Sharing out the kinetic energy in H₈⁷⁺ as a piece of the diamond lattice

Nuclei 1–8, each of charge 1, are fixed at (0,0,2), (0,2,0), (1,1,1), (1,3,3), (2,0,0), (2,2,2), (3,1,3) and (3,3,1), in units of 0.8/√3. An electron in ℝ³, at distances r₁, …, r₈ from them, has H = −½Δ − 1/r₁ − … − 1/r₈ in atomic units. How well do fragments of fewer than 8 nuclei bound its ground energy E from below?

Bounds are rounded outwards (lower ones down, upper ones up). Gaps, and the percentages of them closed, come from the printed bounds.

The point group D₃d makes the sites within {1,2,4,5,7,8} and {3,6} equivalent. The distances are
site | to 1 | to 2 | to 3 | to 4 | to 5 | to 6 | to 7 | to 8
1 | 0 | 1.31 | 0.8 | 1.53 | 1.31 | 1.31 | 1.53 | 2.01
3 | 0.8 | 0.8 | 0 | 1.31 | 0.8 | 0.8 | 1.31 | 1.31

If H is an average of Hamiltonians with charges on fewer sites, E is at least the average of their ground energies, since H's ground state is a trial state for each of these fragments. If each fragment's weight is shared among its images under D₃d, it's enough to match the total charges 6 on {1,2,4,5,7,8} and 2 on {3,6}. Single atoms do best with charge 8 each and the weights 3/4 and 1/4, which gives E ≥ −32. For more sites, a search with linear programs picks weights, and charges in steps of 0.5. Beyond pairs it skips some sets of sites, favouring the most spread out. Pairs are certified in spheroidal coordinates, larger fragments by Birman–Schwinger.

With nearest-neighbour pairs:
−½Δ − 6/r₁ − 2/r₃ (sites 0.8 apart) ≥ −20.53, weight 1
Its images average to H, so E ≥ −20.53.

With all pairs:
−½Δ − 4/r₁ − 4/r₆ (sites 1.31 apart) ≥ −11.40, weight 1/2
−½Δ − 4/r₁ − 4/r₈ (sites 2.01 apart) ≥ −10.03, weight 1/2
The charges add up: (1/2)(4) + (1/2)(8) = 6 on {1,2,4,5,7,8}; (1/2)(4) = 2 on {3,6}. So E ≥ −(1/2)(11.40) − (1/2)(10.03) ≥ −10.72.

With triples:
−½Δ − 2.5/r₁ − 2.5/r₂ − 2.5/r₆ (sites 1.31, 1.31, 1.31 apart) ≥ −7.84, weight 10/17
−½Δ − 3/r₁ − 3/r₂ − 3/r₆ ≥ −10.02, weight 3/17
−½Δ − 2.5/r₁ − 3/r₂ − 3/r₇ (sites 1.31, 1.53, 2.01 apart) ≥ −8.29, weight 4/17
The charges add up: (10/17)(5) + (3/17)(6) + (4/17)(8.5) = 6 on {1,2,4,5,7,8}; (10/17)(2.5) + (3/17)(3) = 2 on {3,6}. So E ≥ −(10/17)(7.84) − (3/17)(10.02) − (4/17)(8.29) ≥ −8.34.

With quadruples:
−½Δ − 1.5/r₁ − 1.5/r₂ − 1.5/r₅ − 2/r₆ (sites 1.31, 1.31, 1.31, 1.31, 1.31, 1.31 apart) ≥ −6.00, weight 4/19
−½Δ − 2/r₁ − 2/r₂ − 2/r₅ − 2.5/r₆ ≥ −8.43, weight 12/19
−½Δ − 2/r₁ − 2/r₂ − 2/r₇ − 2/r₈ (sites 1.31, 1.53, 2.01, 2.01, 1.53, 1.31 apart) ≥ −6.66, weight 3/19
The charges add up: (4/19)(4.5) + (12/19)(6) + (3/19)(8) = 6 on {1,2,4,5,7,8}; (4/19)(2) + (12/19)(2.5) = 2 on {3,6}. So E ≥ −(4/19)(6.00) − (12/19)(8.43) − (3/19)(6.66) ≥ −7.64.

All 8 nuclei together, with 16 Sturmian shells each, give −7.2302 ≤ E ≤ −7.2284 in 1.3 s. Gaps are measured from −7.2284.
fragments | site sets tried | lower | gap/(−E) | previous gap closed | added time
atoms | 2 | −32 | 343% | – | –
nearest-neighbour pairs | 2 | −20.53 | 184% | 46% | 0.2 s
all pairs | 6 | −10.72 | 48% | 74% | 0.1 s
triples | 7 | −8.34 | 15% | 68% | 15 s
quadruples | 9 | −7.64 | 5.7% | 63% | 12 s

By weight, the chosen pairs are 1.66 apart, against 1.30 over all 28 pairs. Searching again without one pair and its equivalents takes −10.72 to −11.10 for {1,8} and −11.06 for {1,6}. The pair bound lets each fragment choose its own state, with these uncertified moments:
state | ⟨−½Δ⟩ | ⟨1/r⟩ at 1,2,4,5,7,8 | ⟨1/r⟩ at 3,6
{1,6}, charges 4, 4 | 7.12 | 2.31 | 2.31
{1,8}, charges 4, 4 | 7.79 | 2.23 | –
all 8 | 1.8 | 0.975 | 1.59
On average they pay 7.46 of kinetic energy for 18.2 of attraction, where the real state pays 1.8 for 9.0.

The nuclei repel by at least 23.34, so the −20.53 from nearest-neighbour pairs, unlike the atoms' bound, puts this geometry above −0.5, the energy of hydrogen and 7 distant bare nuclei.